Weighted Anderson clusters for the spin-3/2 Heisenberg ladder with unequal legs

Each cell n ∈ ℤ has spins aₙ and bₙ of length 3/2 (ħ = 1), and

H = Σₙ [aₙ·aₙ₊₁ − 2 bₙ·bₙ₊₁ + 0.5 aₙ·bₙ].

Bound the ground-state energy per cell, e, by sharing each coupling among its copies in a finite cluster, equally and then optimally.

Gaps come from the printed, rounded bounds.

If the translates of K add up to H, then e is at least K's lowest level. All bounds are verified and rounded outwards. On the consecutive sites a₁, b₁, a₂, b₂ (written a₁…b₂), equal shares give

K = a₁·a₂ − 2 b₁·b₂ + (1/4) (a₁·b₁ + a₂·b₂).

The lowest sectors of K begin at −6.318 for total spin 1 (9 multiplets), −7.811 for 2 (11), −8.2825 for 3 (10) and −6.903 for 4 (6). So e ≥ −8.283.

On a₁…a₃, equal shares give

K = (1/2) (a₁·a₂ + a₂·a₃) − 2 b₁·b₂ + (1/4) (a₁·b₁ + a₂·b₂).

The lowest sectors of K begin at −7.726 for total spin 3/2 (34 multiplets), −7.7542 for 5/2 (36), −7.682 for 7/2 (30) and −7.446 for 9/2 (20). So e ≥ −7.755.

The lowest multiplet has ⟨a₁·a₂⟩ = −2.57 and ⟨a₂·a₃⟩ = −3.13; ⟨a₁·b₁⟩ = −1.88 and ⟨a₂·b₂⟩ = 0.09. To first order, moving part of a positive coupling to a copy with a higher mean raises the level. Optimizing and rounding gives

K = 0.58 a₁·a₂ + 0.42 a₂·a₃ − 2 b₁·b₂ + 0.22 a₁·b₁ + 0.28 a₂·b₂.

The lowest sectors of K begin at −7.589 for total spin 3/2, −7.670 for 5/2, −7.69301 for 7/2 and −7.588 for 9/2. So e ≥ −7.694. This cluster's −7.688 in the table below uses the shares before rounding.

Matrix-product states of bond dimension χ give e ≤ −7.319 (χ = 2), −7.391 (χ = 4), −7.411 (χ = 8), −7.415 (χ = 16) and −7.416 (χ = 32 to 48). For 5 of the 8 clusters tried, picked by their results, the table has the lower bound with equal shares, that level's total spin, and the bound with optimized shares. A gap is the distance to −7.416 as a fraction of |e| ≈ 7.416.

cluster | spins | states | equal shares | total spin | gap | optimized | gap | time
a₁…b₂ | 4 | 256 | −8.283 | 3 | 12% | −8.283 | 12% | 0.01 s
a₁…a₃ | 5 | 1024 | −7.755 | 5/2 | 4.6% | −7.688 | 3.7% | 0.06 s
a₁…b₃ | 6 | 4096 | −7.997 | 3 | 7.8% | −7.619 | 2.7% | 0.06 s
b₁…a₄ | 6 | 4096 | −7.768 | 4 | 4.7% | −7.681 | 3.6% | 0.2 s
a₁…a₄ | 7 | 16384 | −7.861 | 9/2 | 6.0% | −7.596 | 2.4% | 0.7 s

So −7.596 ≤ e ≤ −7.416. The lower bound comes from the row a₁…a₄, whose shares are listed below. The cluster b₁…a₄, which cuts a₁·a₂, b₀·b₁, a₁·b₁ on the left and a₄·a₅, b₃·b₄, a₄·b₄ on the right, leaves an optimized gap of 0.265, which is 1.3 times the 0.203 of a₁…b₃, which cuts a₀·a₁, b₀·b₁ on the left and a₃·a₄, b₃·b₄ on the right. On a₁…b₃ optimizing gains 0.378. With the rest kept equal, reweighting aₙ·aₙ₊₁ alone recovers under 0.1% of the unrounded gain; bₙ·bₙ₊₁ alone, under 0.1%; aₙ·bₙ alone, over 99.9%.

On a₁…a₄, the rounded shares below, listed from left to right, prove e ≥ −7.596. At the optimum, some state of the lowest level gives all copies of a term one mean. The means are uncertified.

term | copies' means at equal shares | new shares | common mean at the optimum | trial state
aₙ·aₙ₊₁ | −3.19, −2.64, −3.03 | 0.26, 0.5, 0.24 | −2.925 | −2.754
bₙ·bₙ₊₁ | 2.23, 2.24 | −0.93, −1.07 | 2.231 | 2.229
aₙ·bₙ | −2.13, 1.52, −1.98 | 0.1, 0.26, 0.14 | −0.417 | −0.411

Periodic rings have the uncertified energies per cell −6.4519 for 3 cells (above [−7.596, −7.416]) and −7.5369 for 4 (inside).

With coupling J on aₙ·bₙ, the cluster a₁…a₃ has these rounded best shares. The upper bounds use χ ≤ 16.

J | equal-share bound | shares of aₙ·aₙ₊₁ | aₙ·bₙ | e ≥ | e ≤
0.25 | −7.591 | 0.52, 0.48 | 0.11, 0.14 | −7.549 | −7.345
0.75 | −8.036 | 0.65, 0.35 | 0.35, 0.4 | −7.908 | −7.554
1 | −8.428 | 0.75, 0.25 | 0.5, 0.5 | −8.220 | −7.769
1.5 | −9.485 | 0.9, 0.1 | 0.7, 0.8 | −9.045 | −8.444